A lower bound from overlapping impurity models for a C₁₁H₁₁ non-Kekulé triradical with one pentagon in the Hubbard model

The molecule is C₁₁H₁₁, with the SMILES [CH2]C(=C)C1=C([CH2])C=C([CH2])C1=C. Its 11 carbons, numbered in that order, have one π orbital each, and the 11 bonds are 1–2–3, 4–5–6, 7–8–9, 10–11, 2–4, 4–10, 5–7 and 8–10. The Hamiltonian is H = −t Σ hᵢⱼ + U Σ nᵢ↑nᵢ↓, where hᵢⱼ = Σσ (c†ᵢσ cⱼσ + h.c.) hops along a bond. Here t = 1 and U = 1, so energies are in units of t.

We bound E₀, the lowest energy of this finite lattice model with 11 π electrons, by writing H as small impurity models plus free electrons.

Bounds are rounded outwards (lower ones down, upper ones up). Gaps and their percentages come from the printed numbers.

The Hückel levels are −2.401, −1.640, −1.293, −0.900, 0 (three times), 0.701, 1.370, 1.961 and 2.203, so 11 free electrons leave an open shell, with three in the three orbitals at 0. The best determinant found, with Sᶻ = 3/2, gives −10.098 and a Lanczos vector of spin 3/2 over 213,444 determinants gives E₀ ≤ −10.248. The difference, 0.150, serves as the correlation energy.

Let P be the spin-summed density matrix of free electrons at a temperature τ. For τ = 0.1, the best of seven tried for single atoms, the chemical potential is −0.0001 and the occupations, each rounded from its full value, are over 1.99 (×4), 1.00 (×3) and under 0.01 (×4). In P, atom i is tied to just one other orbital, its bath fᵢ ∝ Σ Pᵢⱼcⱼ over j ≠ i. Since n↑n↓ = 0.5(n − 1)² + 0.5(n − 1), we take from H, for each atom, the two-orbital piece 0.5(nᵢ − 1)² − vΣσ(c†ᵢσfᵢσ + h.c.) + a(nᵢ − 1) + b(Σσ f†ᵢσfᵢσ − 1), with fᵢ normalized. What remains has no interaction, and the lowest energies of all the parts add up to a lower bound, although the fᵢ overlap. A piece's lowest energy is taken over all electron numbers. Below, fᵢ is row i of 100P, rounded and without its smallest entries, for the first of the equivalent atoms; v, a and b are tuned; and the slack is the piece's mean in the symmetry-averaged trial state less its bound.

atoms | fᵢ ∝ | v | a | b | energy ≥ | slack
1, 3 | 63c₂ − 11c₁₀ − 9c₅ + 5c₉ + 3c₇ + 3c₈ | 0.11 | 0.1 | 0.06 | −0.0850 | 0.077
2 | 63c₁ + 63c₃ + 43c₄ − 11c₁₁ − 9c₆ − 6c₇ − 3c₈ + 3c₉ | 1.16 | 0.04 | 0.05 | −2.0835 | 0.023
4 | 51c₁₀ + 46c₅ + 43c₂ − 12c₉ − 9c₇ − 9c₈ + 3c₆ | 0.17 | 0.09 | 0.11 | −0.1722 | 0.093
5 | 68c₆ + 52c₇ + 46c₄ − 16c₉ − 13c₁₁ − 9c₁ − 9c₃ − 4c₈ − 4c₁₀ | 0.79 | −0.13 | −0.07 | −1.3505 | 0.017
6 | 68c₅ − 16c₈ − 13c₁₀ − 9c₂ + 9c₁₁ + 7c₉ + 3c₄ + 3c₇ | 0.14 | 0.13 | 0.08 | −0.1261 | 0.077
7 | 56c₈ + 52c₅ − 15c₁₁ − 9c₄ − 9c₁₀ − 6c₂ + 3c₁ + 3c₃ + 3c₆ | 0.15 | 0.08 | 0.1 | −0.1407 | 0.089
8 | 72c₉ + 56c₇ + 36c₁₀ − 16c₆ − 9c₄ − 4c₅ + 4c₁₁ + 3c₁ − 3c₂ + 3c₃ | 0.76 | −0.26 | −0.2 | −1.2913 | 0.018
9 | 72c₈ − 24c₁₁ − 16c₅ − 12c₄ + 7c₆ + 5c₁ + 5c₃ + 4c₁₀ + 3c₂ | 0.16 | 0.13 | 0.1 | −0.1564 | 0.071
10 | 75c₁₁ + 51c₄ + 36c₈ − 13c₆ − 11c₁ − 11c₃ − 9c₇ − 4c₅ + 4c₉ | 0.74 | −0.3 | −0.24 | −1.2519 | 0.017
11 | 75c₁₀ − 24c₉ − 15c₇ − 13c₅ − 11c₂ + 9c₆ + 4c₈ | 0.16 | 0.14 | 0.11 | −0.1593 | 0.069

The 11 pieces add up to at least −6.9019. H's one-body matrix less theirs has eigenvalues e = −1.273, −0.505, −0.119, −0.108, −0.104, −0.101, −0.100, −0.098, 0.011, 0.969 and 1.150, and the remainder is Σ e(n − 1) over those orbitals. With 11 electrons Σ e(n − 1) is at least −4.041, so E₀ ≥ −4.041 − 6.9019 = −10.9429. The 11 pieces' slacks add up to 0.628, which is 90% of the 0.6949 between this and the upper bound.

With P unrounded, τ sets how far the baths reach. A piece can also be a bond with its baths (orthogonalized to it and each other), any one-body terms and tuned shares of U. Each bound is found and verified in about 0.2 s for atoms and 0.9 s for bonds, and gaps are shares of the correlation energy.

τ | neighbours' share of Σ Pᵢⱼ², i ≠ j | E₀ ≥ from 11 atoms | gap | E₀ ≥ from 11 bonds | gap
0.1 | 92% | −10.927 | 453% | −10.464 | 144%
0.2 | 93% | −10.928 | 453% | −10.463 | 143%
0.3 | 94% | −10.941 | 462% | −10.462 | 143%
0.5 | 97% | −10.991 | 495% | −10.479 | 154%
0.7 | 98% | −11.053 | 537% | −10.499 | 167%
1 | 99% | −11.123 | 583% | −10.524 | 184%
2 | 99.9% | −11.206 | 639% | −10.560 | 208%

Without baths, the bounds and gaps are −12.462 (1476%) for atoms, −11.800 (1035%) for bonds, −11.244 (664%) for triples and −10.721 (315%) for connected sets of four. At best, −10.462 ≤ E₀ ≤ −10.248. At other U, the best of those temperatures give:

U | best determinant | E₀ ≤ | τ | E₀ ≥ from atoms | gap | τ | E₀ ≥ from bonds | gap
0.5 | −11.2714 | −11.3098 | 0.1 | −11.6766 | 955% | 0.1 | −11.4082 | 256%
2 | −7.878 | −8.417 | 0.3 | −9.605 | 220% | 0.5 | −8.831 | 77%
4 | −4.737 | −5.829 | 0.7 | −7.575 | 160% | 1 | −6.409 | 53%
8 | −2.468 | −3.349 | 2 | −4.924 | 179% | 2 | −3.854 | 57%